Building the Kantorovich potential of three electrons on 8 sites of a square lattice

A finite lattice model has three electrons, at most one per site. The sites are A (1,0), B (2,0), C (0,1), D (1,1), E (2,1), F (3,1), G (0,2), H (1,2):

    A B
  C D E F
  G H

The Coulomb pair energy 60/r is rounded to w = 60, 42, 30, 27, 21, 20, 19 at squared distances r² = 1, 2, 4, 5, 8, 9, 10. The mean occupations are ρ = A 0.35, B 0.25, C 0.35, D 0.95, E 0.35, F 0.15, G 0.25, H 0.35. A plan is a mixture of configurations (lists of occupied sites) with these means, and V is the least mean repulsion of any plan. No quantum state with these occupations has less.

The pair energies are
   B  C  D  E  F  G  H
A 60 42 60 42 27 27 30
B    27 42 60 42 21 27
C       60 30 20 60 42
D          60 30 42 60
E             60 27 42
F                19 27
G                   60

Given any potential u on the sites, call a configuration's repulsion minus its sum of u its net energy. If c is the lowest of the 56 net energies, averaging gives V ≥ c + Σ u_i ρ_i. Start from the potential of ρ less the one unit of charge nearest the site (its own first), rounded: u = A 84, B 68, C 83, D 107, E 89, F 52, G 65, H 84. The lowest is AEH, with c = 114 − 84 − 89 − 84 = −143, so V ≥ −143 + 261.7 = 118.7.

If every lowest configuration has at most k electrons in a set S, but ρ(S) > k, raising u on S by δ gains δ(ρ(S) − k), until a fuller configuration ties. Each step scans many sets for an S with a large gain. It lists the configurations that are lowest, then one that ties with them soonest and its present net energy.
1. S = D has ρ = 0.95 but gets none from AEH. BDG has 1 there, at 105 − 68 − 107 − 65 = −135, so δ = 8. Now u = (84, 68, 83, 115, 89, 52, 65, 84), c = −143, V ≥ 126.3.
2. S = AD has ρ = 1.3 but gets 1 from AEH, BDG. ADG has 2 there, at 129 − 84 − 115 − 65 = −135, so δ = 8. Now u = (92, 68, 83, 123, 89, 52, 65, 84), c = −151, V ≥ 128.7.
3. S = CDH has ρ = 1.65 but gets 1 from ADG, AEH, BDG. ADH has 2 there, at 150 − 92 − 123 − 84 = −149, so δ = 2. Now u = (92, 68, 85, 125, 89, 52, 65, 86), c = −153, V ≥ 130.
4. S = DE has ρ = 1.3 but gets 1 from ADG, ADH, AEH, BDG. DEG has 2 there, at 129 − 125 − 89 − 65 = −150, so δ = 3. Now u = (92, 68, 85, 128, 92, 52, 65, 86), c = −156, V ≥ 130.9.
5. S = ABCDEF has ρ = 2.4 but gets 2 from ADG, ADH, AEH, BDG, DEG. ACE has 3 there, at 114 − 92 − 85 − 92 = −155, so δ = 1. Now u = (93, 69, 86, 129, 93, 53, 65, 86), c = −158, V ≥ 131.3.
6. S = BDEFH has ρ = 2.05 but gets at most 2 from ACE, ADF, ADG, ADH, AEH, BDG, CDE, CDF, DEG. BDH has 3 there, at 129 − 69 − 129 − 86 = −155, so δ = 3. Now u = (93, 72, 86, 132, 96, 56, 65, 89), c = −164, V ≥ 131.45.

The lowest configurations can now be mixed into ρ, and such a plan attains the bound:
probability | configuration | repulsion | sum of u
0.25 | ADH | 60 + 30 + 60 = 150 | 314
0.25 | CDE | 60 + 30 + 60 = 150 | 314
0.2 | BDG | 42 + 21 + 42 = 105 | 269
0.1 | CDF | 60 + 20 + 30 = 110 | 274
0.05 | ADF | 60 + 27 + 30 = 117 | 281
0.05 | AEH | 42 + 30 + 42 = 114 | 278
0.05 | BDH | 42 + 27 + 60 = 129 | 293
0.05 | DEG | 60 + 42 + 27 = 129 | 293
Hence V = 0.25·150 + 0.25·150 + 0.2·105 + 0.1·110 + 0.05·117 + 0.05·114 + 0.05·129 + 0.05·129 = 131.45, which is 41.59 below the mean field, Σ_{i<j} w_ij ρ_i ρ_j = 173.04. Relative to that 41.59, the gap was 31% initially, 12% after step 1, 3.5% after step 3 and 0.36% after step 5.

A state with this density exceeds V by its mean net energy above c. The next configurations are DFG (2 above), ACE (3 above), ADG (3 above), BCD (3 above), DFH (4 above) and ADE (5 above). So any state with this density, quantum or classical, whose repulsion is at most 131.65 has at least 90% of its probability on the eight lowest ones.